The third electron miniband of a GaAs/AlGaAs superlattice with seven layers in 18 nm

At zero in-plane momentum, an electron's envelope u(z) has H = −(d/dz) p (d/dz) + V, with p = (38.1/m) meV nm² for a relative mass m. These model layers repeat without end:

layer | material | d (nm) | V (meV) | m
1 | Al0.4Ga0.6As | 3 | 330 | 0.1
2 | GaAs | 3 | 0 | 0.067
3 | Al0.4Ga0.6As | 2 | 330 | 0.1
4 | GaAs | 3.5 | 0 | 0.067
5 | Al0.4Ga0.6As | 1 | 330 | 0.1
6 | GaAs | 3 | 0 | 0.067
7 | Al0.1Ga0.9As | 2.5 | 85 | 0.075

Enclose miniband 3 for all Bloch vectors, in meV.

All bounds are rounded outwards (lower ones down, upper ones up). Widths, gaps and percentages come from the printed bounds.

A free (Neumann) cut lets u jump, so it can only lower the levels. A hard (Dirichlet) one forces u = 0, and can only raise them. Neither leaves any dependence on the Bloch vector. Cutting all seven interfaces leaves boxes with levels V + p(jπ/d)², from j = 0 if free and j = 1 if hard. Here p ≈ 381.0, 568.7, 381.0, 568.7, 381.0, 568.7, 508.0 and pπ²/d² ≈ 417.8, 623.6, 940.1, 458.2, 3760, 623.6, 802.2. Rounded outwards, the free levels start 0, 0, 0, 85 and the hard ones 459, 624, 624, 748.

Cutting through the middles of layers 1, 3 and 5 leaves three wells.

between layers | lowest free levels ≥ | lowest hard levels ≤
1 and 3 | 115.4, 424.4 | 184.3, 757.6
3 and 5 | 77.9, 396.5 | 198.4, 822.2
5 and 1 | 74.7, 268.6 | 133.7, 419.1

Sorted, these put miniband 3 in [115.4, 198.4] and miniband 4 above 268.6, which proves a gap between them.

Each level is certified by a count. A layer's solution with end values u and w gives ⟨H − E⟩ = a(u² + w²) − 2buw, where q = √(|E − V|/p), a = pq cot qd and b = pq/sin qd (hyperbolic if E < V). Adding these forms gives an exact Schur complement, a cyclic matrix in which neighbouring interfaces couple by −b (the last by +b if u is antiperiodic). So the levels below E number Σ ⌊qd/π⌋, over layers with E > V, plus that matrix's negative pivots (Wittrick–Williams).

By Floquet theory the bottom of miniband 3 is the third periodic level. At E = 159.8, with p and q unrounded in the later columns:

layer | E − V | q | qd | a | b
1 | −170.2 | 0.6684 | 2.005 | 264.05 | 69.84
2 | 159.8 | 0.5301 | 1.590 | −5.89 | 301.51
3 | −170.2 | 0.6684 | 1.337 | 292.40 | 143.71
4 | 159.8 | 0.5301 | 1.855 | −88.18 | 314.08
5 | −170.2 | 0.6684 | 0.668 | 436.11 | 354.05
6 | 159.8 | 0.5301 | 1.590 | −5.89 | 301.51
7 | 74.8 | 0.3837 | 0.959 | 136.67 | 238.07

From the interface before layer 1, the diagonal is 400.72, 258.16, 286.51, 204.22, 347.93, 430.22, 130.78 and the corner entry −238.07. These rounded entries have pivots 401, 246, −83.1, 453, 130, −533, 2.2, of the same signs as the exact ones, so the count is 0 + 2 = 2 and the bottom is above 159.8.

The top of miniband 3 is the third antiperiodic level. At E = 171.7:

layer | E − V | q | qd | a | b
1 | −158.3 | 0.6446 | 1.934 | 256.08 | 72.54
2 | 171.7 | 0.5495 | 1.648 | −24.32 | 313.42
3 | −158.3 | 0.6446 | 1.289 | 285.93 | 146.43
4 | 171.7 | 0.5495 | 1.923 | −114.92 | 332.93
5 | −158.3 | 0.6446 | 0.645 | 432.36 | 355.84
6 | 171.7 | 0.5495 | 1.648 | −24.32 | 313.42
7 | 86.7 | 0.4131 | 1.033 | 125.23 | 244.39

From the interface before layer 1, the diagonal is 381.31, 231.76, 261.61, 171.01, 317.44, 408.04, 100.91 and the corner entry 244.39. These rounded entries have pivots 381, 218, −189, 284, −72.3, 2160, −0.72, of the same signs as the exact ones, so the count is 0 + 3 = 3 and the top is below 171.7.

Bisecting on the same count gives the levels for each choice of cut:

cut at | bottom ≥ | top ≤ | excess over the last row's width | time
every interface | 0 | 624 | 5197% | –
every barrier | 115.4 | 198.4 | 605% | 0.5 s
middle of layer 1 only | 158.8 | 174.7 | 35% | 0.1 s on average
middle of layer 2 only | 143 | 317 | 1377% | –
middle of layer 3 only | 136.8 | 172.4 | 202% | –
middle of layer 4 only | 158 | 308 | 1173% | –
middle of layer 5 only | 149.2 | 185.6 | 209% | –
middle of layer 6 only | 142.9 | 239.4 | 719% | –
middle of layer 7 only | 159.5 | 204.6 | 283% | –
no cut | 159.88 | 171.66 | – | 91 ms

With no cut, the bottom is also at most 159.89 and the top at least 171.65, so the width lies in [11.76, 11.78]. Miniband 2 ends in [134.79, 134.80], so the gap below lies in [25.08, 25.10]. Miniband 4 starts in [316.78, 316.79], so the gap above lies in [145.12, 145.14].